Order of two Bloch levels at k = (0, 1, 0) in a base-centred monoclinic lattice with space group Cc

A particle in the infinite continuum has H = −∇² + V, with

V = −0.6 C₁ + 0.5 C₂ + 0.4 C₃
C₁ = sin x cos y
C₂ = sin(x − z) sin y
C₃ = sin 2x

The coordinates are the phases bᵢ·r of the conventional cell's reciprocal basis, so ∇² = ∂x² + 0.5∂x∂z + 0.75∂y² + 2∂z², with energies in units of ħ²b₁²/2m. Reciprocal vectors G = (h, j, l) have integer entries with h + j even, and |G|² = h² + 0.5hl + 0.75j² + 2l².

At Bloch vector k = (0, 1, 0), sector A is odd under (x, y, z) → (x, −y, z + π). Sector B is even under (x, −y, z + π). Bound their lowest levels, E_A and E_B, and Δ = E_B − E_A.

Bounds are rounded outwards (lower ones down, upper ones up). Percentages and bounds on Δ come from the printed numbers.

Term by term V ≥ −(0.6×1 + 0.5×1 + 0.4×1) = −1.5, and subdividing the cell proves V ≥ v = −1.08.

Sector A has symmetrized waves of kinetic energy 0.75, 2.5, 2.5, …, of which ten are needed.

function | kinetic energy t | mean square
f₁ = sin y | 0.75 | 1/2
f₂ = sin(x − z) | 2.5 | 1/2
f₃ = cos y cos z | 2.75 | 1/4
f₄ = cos(x + z) | 3.5 | 1/2
f₅ = sin x sin 2y | 4 | 1/4
f₆ = sin 2x sin y | 4.75 | 1/4
f₇ = sin(x − z) cos 2y | 5.5 | 1/4
f₈ = cos(2x − z) cos y | 5.75 | 1/4
f₉ = cos(3x − z) | 9.5 | 1/2
f₁₀ = cos(2x − 2z) sin y | 10.75 | 1/4

C₁f₁ = (1/2) f₅
C₂f₁ = (1/2) f₂ − (1/2) f₇
C₃f₁ = f₆
Vf₁ = 0.25 f₂ − 0.3 f₅ + 0.4 f₆ − 0.25 f₇
C₁f₂ = (1/2) f₃ − (1/2) f₈
C₂f₂ = (1/2) f₁ − (1/2) f₁₀
C₃f₂ = (1/2) f₄ − (1/2) f₉
Vf₂ = 0.25 f₁ − 0.3 f₃ + 0.2 f₄ + 0.3 f₈ − 0.2 f₉ − 0.25 f₁₀

So f₁ has energy θ = 0.75, and squared couplings (after normalization) w₂ = 0.25² = 0.0625, w₅ = 0.3²/2 = 0.045, w₆ = 0.4²/2 = 0.08 and w₇ = 0.25²/2 = 0.03125. Orthogonal to f₁ and f₂, H ≥ t + v ≥ 2.5 − 1.08 = 1.42. So E = 0.659 is a lower bound if the Schur complement of H − E on f₁ and f₂ is nonnegative. Each other function lowers that by at most the product of its couplings over t + v − E, which leaves 1/2 × [[a, b], [b, c]], with
a = 0.091 − 0.045/2.261 − 0.08/3.011 − 0.03125/3.761 ≥ 0.0362
c = 1.841 − 0.045/1.011 − 0.04/1.761 − 0.045/4.011 − 0.04/7.761 − 0.03125/9.011 ≥ 1.7539
b = 0.25
As a > 0 and ac ≥ b², E_A ≥ 0.659. From above, f₁ + u f₂ has energy (0.75 + 0.5 u + 2.5 u²)/(1 + u²), and u = −0.14 gives E_A ≤ 0.715.

Sector B starts at t = 0.75, 1, 1, …, of which ten are needed.

function | t | mean square
g₁ = cos y | 0.75 | 1/2
g₂ = cos x | 1 | 1/2
g₃ = sin x | 1 | 1/2
g₄ = sin y cos z | 2.75 | 1/4
g₅ = sin x cos 2y | 4 | 1/4
g₆ = cos 2x cos y | 4.75 | 1/4
g₇ = sin 2x cos y | 4.75 | 1/4
g₈ = sin(x − z) sin 2y | 5.5 | 1/4
g₉ = cos(2x − z) sin y | 5.75 | 1/4
g₁₀ = cos 3x | 9 | 1/2

C₁g₁ = (1/2) g₃ + (1/2) g₅
C₂g₁ = (1/2) g₈
C₃g₁ = g₇
Vg₁ = −0.3 g₃ − 0.3 g₅ + 0.4 g₇ + 0.25 g₈
C₁g₃ = (1/2) g₁ − (1/2) g₆
C₂g₃ = (1/2) g₄ − (1/2) g₉
C₃g₃ = (1/2) g₂ − (1/2) g₁₀
Vg₃ = −0.3 g₁ + 0.2 g₂ + 0.25 g₄ + 0.3 g₆ − 0.25 g₉ − 0.2 g₁₀

Here θ = 0.75, and w₃ = 0.3² = 0.09, w₅ = 0.3²/2 = 0.045, w₇ = 0.4²/2 = 0.08 and w₈ = 0.25²/2 = 0.03125. Keeping g₁ and g₃, with E = −0.122 below 1 − 1.08:
a = 0.872 − 0.045/3.042 − 0.08/3.792 − 0.03125/4.542 ≥ 0.8292
c = 1.122 − 0.04/0.042 − 0.03125/1.792 − 0.045/3.792 − 0.03125/4.792 − 0.04/8.042 ≥ 0.1288
b = −0.3
As a > 0 and ac ≥ b², E_B ≥ −0.122. From above, g₁ + u g₃ has energy (0.75 − 0.6 u + u²)/(1 + u²), and u = 0.67 gives E_B ≤ 0.551.

So far −0.837 ≤ Δ ≤ −0.108, which already puts B lower. Now let P project on a sector's n functions of least kinetic energy, listed above or not. Ritz's upper bound ignores the rest. Schur's lower bound keeps the couplings to them, but lowers V to −1.08 among them. Aronszajn's lowers W = V + 1.08 ≥ 0 to WP(PWP)⁻¹PW, and also bounds the second level, which Temple's inequality needs.

sector | n | Ritz (upper) | Schur | Aronszajn | Temple | (upper − best lower)/splitting | time
A | 1 | 0.75 | 0.61 | 0.63 | 0.42 | 61% | 17 ms
A | 3 | 0.715 | 0.659 | 0.662 | 0.548 | 27% | 16 ms
A | 7 | 0.715 | 0.659 | 0.662 | 0.615 | 27% | 15 ms
A | 17 | 0.67461 | 0.67413 | 0.67414 | 0.67213 | 0.24% | 16 ms
A | 40 | 0.674198 | 0.674182 | 0.674182 | 0.674057 | 0.0082% | 31 ms
A | 89 | 0.67418375 | 0.67418361 | 0.67418361 | 0.67418196 | 7.2×10⁻⁵% | 59 ms
B | 1 | 0.75 | −0.19 | −0.11 | no bound | 440% | 22 ms
B | 3 | 0.522 | 0.462 | 0.467 | 0.035 | 28% | 20 ms
B | 7 | 0.510 | 0.470 | 0.472 | 0.148 | 19% | 29 ms
B | 16 | 0.4810 | 0.4782 | 0.4783 | 0.4329 | 1.4% | 42 ms
B | 36 | 0.478694 | 0.478606 | 0.478608 | 0.476241 | 0.044% | 54 ms
B | 85 | 0.47861445 | 0.47861390 | 0.47861390 | 0.47858457 | 0.00028% | 0.1 s

Hence −0.19556985 ≤ Δ ≤ −0.19556916, and B is lower. Among all the levels at this k (uncertified), E_A is band 2 and E_B is band 1.

First-order perturbation theory gives Δ = 0, missing the splitting. Second order gives 0.75 − 0.0625/1.75 − 0.045/3.25 − 0.08/4 − 0.03125/4.75 ≈ 0.67386 for A, which is provably too low, by about 0.17% of |Δ|. For B it gives 0.75 − 0.09/0.25 − 0.045/3.25 − 0.08/4 − 0.03125/4.75 ≈ 0.34957, which is provably too low, by about 66% of |Δ|.

Against E_B ≈ 0.47861, at n = 7 the Ritz value, 0.50905, is 0.03044 too high and the Schur bound, 0.47001, is 0.00860 too low. The omitted part of the state has mean kinetic energy 5.1 and mean potential −0.1 (uncertified), where the bound assumes −1.08. Giving every omitted function the least of their kinetic energies, 4.75, makes the Schur bound 0.46484, which multiplies its error by 1.6. Using the floor −1.5 instead makes the Schur bound 0.46463, which multiplies its error by 1.6.